Ground-state energy of a 1:1 mixture of parallel dipoles with Z = 1 and 13 in 2 dimensions

Classical parallel dipoles of the species P and Q, with moments Z = 1 and 13, fill a plane in the proportions 1:1. The pair energy is Z_i Z_j/r³. The dipoles are normal to the plane, and there is one per unit area on average. Bound E₀, the infimum of the energy per formula unit PQ over all periodic arrangements, with any cell.

Bounds are rounded outwards (lower ones down, upper ones up). Gaps and other differences come from the printed bounds.

Write 1/r³ = (2/√π) ∫ √τ exp(−τr²) dτ. Each Gaussian is nonnegative and so is its transform, so it contributes at least the larger of 0 and ½[98π/τ − 170], from the mean density and ΣZ² = 170. They cross at τ = (49/85)π. Integrating gives Onsager's smearing bound, E₀ ≥ (4π/3) × 170 × (49/85)^(3/2) ≥ 311.6.

A crystal with the energy ε per particle at density 1 has ερ^(3/2) at density ρ. Coexisting crystals at equal pressure then have the mean energy ⟨ε^(2/5)⟩^(5/2), so the table gives ε^(2/5). It has the pure crystals and the best compounds tried (overall or for this composition), whose free parameters are tuned within a range.
formula | structure type | if unmixed | change | value, at most
P | triangular | – | – | 1.816362
Q | triangular | – | – | 14.136993
PQ | checkerboard | 7.976678 | −0.11 | 7.868967
PQ | honeycomb | 7.976678 | −0.057 | 7.919497
PQ | alternating rows (b/a = 1.3) | 7.976678 | −0.044 | 7.932658
P₂Q | double rows (b/a = 2.19) | 5.923239 | −0.12 | 5.798436
P₂Q | centred honeycomb | 5.923239 | −0.12 | 5.802157
P₃Q | centred kagome | 4.896520 | −0.072 | 4.824824
P₄Q | squares in squares | 4.280488 | −0.12 | 4.162698
P₆Q | triangles in triangles | 3.576452 | −0.10 | 3.472217
The lowest combination with the right composition is PQ, with E ≤ 347.396. Here PQ is p4mm with a = 1.414, P at (0, 0), Q at (1/2, 1/2).

More generally, replace each pair energy by a smooth h_ij(r) that is no larger. If the matrix of Fourier transforms ĥ_ij(k) is positive semidefinite, the sum of h over all pairs and self-pairs is a sum of squares over k, so keeping k = 0 alone gives E₀ ≥ [Σ n_i n_j ĥ_ij(0)/2 − Σ n_i h_ii(0)]/2, where n = 1, 1. A semidefinite program takes h_ij as a Gaussian-smoothed pair energy plus a polynomial in r² times a Gaussian, and interval arithmetic verifies it. Its dual is the relaxed optimum, a set of neighbour shells (uncertified, and counted only above 0.02 neighbours) that no crystal need have. The table has the nearest shell of each kind of pair. Gaps are relative to the size of the upper bound.
method | P around P | Q around P | Q around Q | lower bound | gap | seconds (per Gaussian width)
Gaussians | – | – | – | 311.6 | 10% | –
degree 3 | 0.32 at 0.63 | 3.7 at 0.98 | 8.17 at 1.56 | 345.23 | 0.62% | 0.8
degree 7 | 4.6 at 1.45 | 3.84 at 0.98 | 4.6 at 1.45 | 347.105 | 0.084% | 1.2
degree 15 | 3.17 at 1.38 | 3.81 at 0.98 | 4.42 at 1.44 | 347.255 | 0.041% | 2.1
degree 25 | 3.14 at 1.38 | 3.81 at 0.98 | 4.41 at 1.44 | 347.258 | 0.040% | 3.7
So 347.258 ≤ E₀ ≤ 347.396. For comparison, PQ has 4 P around P at 1.41, 4 Q around P at 1.00 and 4 Q around Q at 1.41.

Do the species mix? For one species with Z = 1 at density 1, the same method proves an energy ε of at least 4.4463725 per particle. By scaling, a fully separated state, whatever its crystals, has E ≥ 2[Σ n (Z²ε)^(2/5)/2]^(5/2) ≥ 359.405, and the pure crystals above give E ≤ 359.406. The combination above is lower, so mixing saves between 12.009 and 12.148 per formula unit.